30 electrons in a three-dimensional parabolic dot

N = 30 electrons have H = Σ½(pᵢ² + rᵢ²) + ΣV(rᵢⱼ) on ℝ³, in oscillator units, with V = 2/r for each of 435 pair distances r. This is Hooke's atom with ω = 1/4 in atomic units. E is the ground-state energy.

Bounds are rounded outwards (lower ones down, upper ones up), and the constants in the tangent and Onsager bounds in the safe direction. Gaps come from the printed numbers.

Filling shells gives 2 × 1.5 + 6 × 2.5 + 12 × 3.5 + 10 × 4.5 = 105 for V = 0, of which 103.5 is internal. Keeping fractions x of the internal kinetic energy and y of the trap leaves 103.5√(xy).

Tangent: convexity in r² gives 1/r ≥ 3/(2 × 4.15) − r²/(2 × 4.15³). Over 435 pairs that uses 30 × 2/4.15³ ≤ 0.83948 of the trap, so E ≥ 1.5 + 103.5√0.16052 + 1305/4.15, at least 357.42.

Pairs: give them 0.4 of the kinetic energy and 0.9 of the trap, as 0.8p²/30 + 0.9r²/60 + 2/r each. Its levels are certified to be at least 0.7748 if even and 0.7781 if odd, and the Young diagram [2¹⁵] allows the most even pairs, (435 − 195)/2 = 120. So E ≥ 1.5 + 103.5√(0.6 × 0.1) + 120 × 0.7748 + 315 × 0.7781 ≥ 364.92. Giving them everything, as Hall and Post do, yields 363.13.

Onsager: centre a countercharge 30 on the centre of mass, ρ = 0, filling a ball of radius 4.1. Its potential is at least 45(1 − ρ²/50.43)/4.1, and its self-energy is 540/4.1. Spreading each electron in a ball of radius 4.1/∛30 costs at most 0.9∛30/4.1. As field energy is positive, ΣV + 0.870562 × ½Σρᵢ² ≥ 2 × (197.5609 − 20.4623) up to rounding, so E ≥ 1.5 + 103.5√0.129438 + 354.1972, at least 392.93.

From above, average the C(20, 10) determinants of least quanta at internal frequency Ω. By relative quanta q, with 1/r in units of √(Ω/2π):
q | pairs | ⟨1/r⟩ | product
0 | 11175/304 | 2 | 73.520
1 | 12465/76 | 4/3 | 218.684
2 | 4185/76 | 7/6 | 64.243
3 | 2355/19 | 1 | 123.947
4 | 7335/304 | 11/12 | 22.118
5 | 2205/76 | 5/6 | 24.178
6 | 315/152 | 25/32 | 1.619
The sum is 528.309, so the energy is 1.5 + 51.75(Ω + 1/Ω) + 421.530√Ω, and Ω = 0.36 gives E ≤ 416.80.

Relative to the shift 416.80 − 105, the gaps are 19% for the tangent, 17% for pairs and 7.7% for Onsager, so 392.93 ≤ E ≤ 416.80.

For other N:
N | free | tangent point | tangent bound | radius | Onsager | Ω | upper
15 | 42.5 | 3.4 | 114.09 | 3.4 | 120.98 | 0.44 | 131.27
29 | 100.5 | 4.1 | 337.98 | 4.1 | 371.01 | 0.36 | 393.95
31 | 109.5 | 4.2 | 377.26 | 4.15 | 415.40 | 0.35 | 440.15
60 | 260 | 5.15 | 1122.65 | 5.1 | 1269.01 | 0.29 | 1322.64